Rydberg blockade on an 8-site patch of the maple-leaf lattice, at detuning Δ = 2

8 atoms sit on a triangular grid of spacing 1 (dots are empty):
   1   2   3
 4   .   5
   6   7   8
A radius of 1.3 blockades 10 pairs: 1–2, 1–4, 2–3, 2–5, 3–5, 4–6, 5–7, 5–8, 6–7, 7–8. No such pair may be doubly excited. In units of half the Rabi frequency, H = −Σ σˣᵢ − Δk on the allowed configurations, where k counts excited atoms and Δ = 2. Bound the lowest energy E₀.

Bounds, including those on Hψ/ψ, ⟨k⟩ and the cliques' levels, are rounded outwards (lower ones down, upper ones up). Widths come from the printed bounds.

Keeping the blockade only inside the cliques {1}, {2,3,5}, {4,6}, {7,8} enlarges the space, which can only lower the energy. Each clique is then a superatom whose drive grows as √size, with lowest level −(2 + √(4 + 4×3))/2 = −3, −(2 + √(4 + 4×2))/2 > −2.733 and −(2 + √(4 + 4×1))/2 > −2.415, so E₀ ≥ −3 − 2×2.733 − 2.415 = −10.881.

Off-diagonal elements are ≤ 0, so E₀ ≥ min Hψ/ψ for any ψ > 0 (Barta). The N(k) configurations with k excitations leave at most F(k) atoms free to be excited. Take ψ = 1.36ᵏ. Then Hψ/ψ (last column) is lowest for an excited set that leaves the most free:
k | N | such a set | its free atoms | F | −k/1.36 − 2k − 1.36F ≥
0 | 1 | {} | {1…8} | 8 | −10.88
1 | 8 | {1} | {3,5,6,7,8} | 5 | −9.54
2 | 18 | {1,3} | {6,7,8} | 3 | −9.56
3 | 11 | {1,3,6} | {8} | 1 | −9.57
4 | 1 | {1,3,6,8} | {} | 0 | −10.95
So this ψ gives E₀ ≥ −10.95. From above, ψ = 3.3ᵏ weights the rows by N×10.89ᵏ ≈ 1, 87.1, 2135, 14,206, 14,064. The unrounded weights give ⟨k⟩ ≥ 3.385, so E₀ ≤ −(2 + 2/3.3)⟨k⟩ ≤ −8.82.

Now let ψ be any function of k. Barta gives E₀ ≥ −9.99 if every ratio r(k) = ψ(k+1)/ψ(k) has F(k)r(k) ≤ 9.99 − 2k − k/r(k−1). Rounding each down:
  r(0) = 9.99/8 → 1.248
  r(1) = (9.99 − 2 − 1/1.248)/5 → 1.437
  r(2) = (9.99 − 4 − 2/1.437)/3 → 1.532
  r(3) = (9.99 − 6 − 3/1.532)/1 → 2.031
and finally 9.99 − 8 − 4/2.031 ≈ 0.021 ≥ 0. This is a tridiagonal eigenproblem with squared off-diagonals (k+1)F(k) = 8, 10, 9, 4. Rayleigh's upper bound replaces F(k) by its mean (k+1)N(k+1)/N(k), giving 8, 2²×18/8 ≈ 9.00, 3²×11/18 ≈ 5.50, 4²×1/11 ≈ 1.45.

Or each excited atom brings its own factor:
atoms | neighbours | factor | true occupation ≈
1, 6 | 1: {2,4} | 1.91 | 0.83
3, 8 | 3: {2,5} | 1.88 | 0.84
4 | 4: {1,6} | 0.73 | 0.005
2, 7 | 2: {1,3,5} | 0.73 | 0.004
5 | 5: {2,3,7,8} | 0.33 | 0.003
Of the 39 configurations, none is worse than the first of these three:
  {1,3,6,8} excited, none free: −8 − 2/1.91 − 2/1.88 ≥ −10.111
  {2,4,7} excited, none free: −6 − 3/0.73 ≥ −10.110
  none excited, all free: −2×1.91 − 3×0.73 − 2×1.88 − 0.33 ≥ −10.100
So E₀ ≥ −10.111, against −10.95 with one factor.

Barta's and Rayleigh's bounds, each optimized separately, with parameters counted after symmetry and widths relative to the 1.6921 that driving provably gains below −8:
  ψ(k), from the two tridiagonal eigenvalues (4 parameters): [−9.9810, −9.0045], 58%
  a factor per excited atom (5 parameters): [−10.1081, −9.6899], 25%
  × a function of k (8 parameters): [−9.7775, −9.6911], 5.1%
  × a factor per free atom (12 parameters): [−9.7016, −9.6920], 0.57%
  × pair factors at distance 2 in the blockade graph (15 parameters): [−9.6992, −9.6920], 0.43%
  eigenvector (all 39 configurations): [−9.6922, −9.6921]

Eigenvectors also give E₀ ≥ −8.868 at Δ = 1.75 and −10.5448 at 2.25. By concavity in Δ, the ground state's ⟨k⟩ lies between 4(9.6921 − 8.868) = 3.2964 and 4(10.5448 − 9.6921) = 3.4108. So a measurement finds the one maximum independent set with probability ≥ ⟨k⟩ − 3 ≥ 0.2964 (numerically 0.50).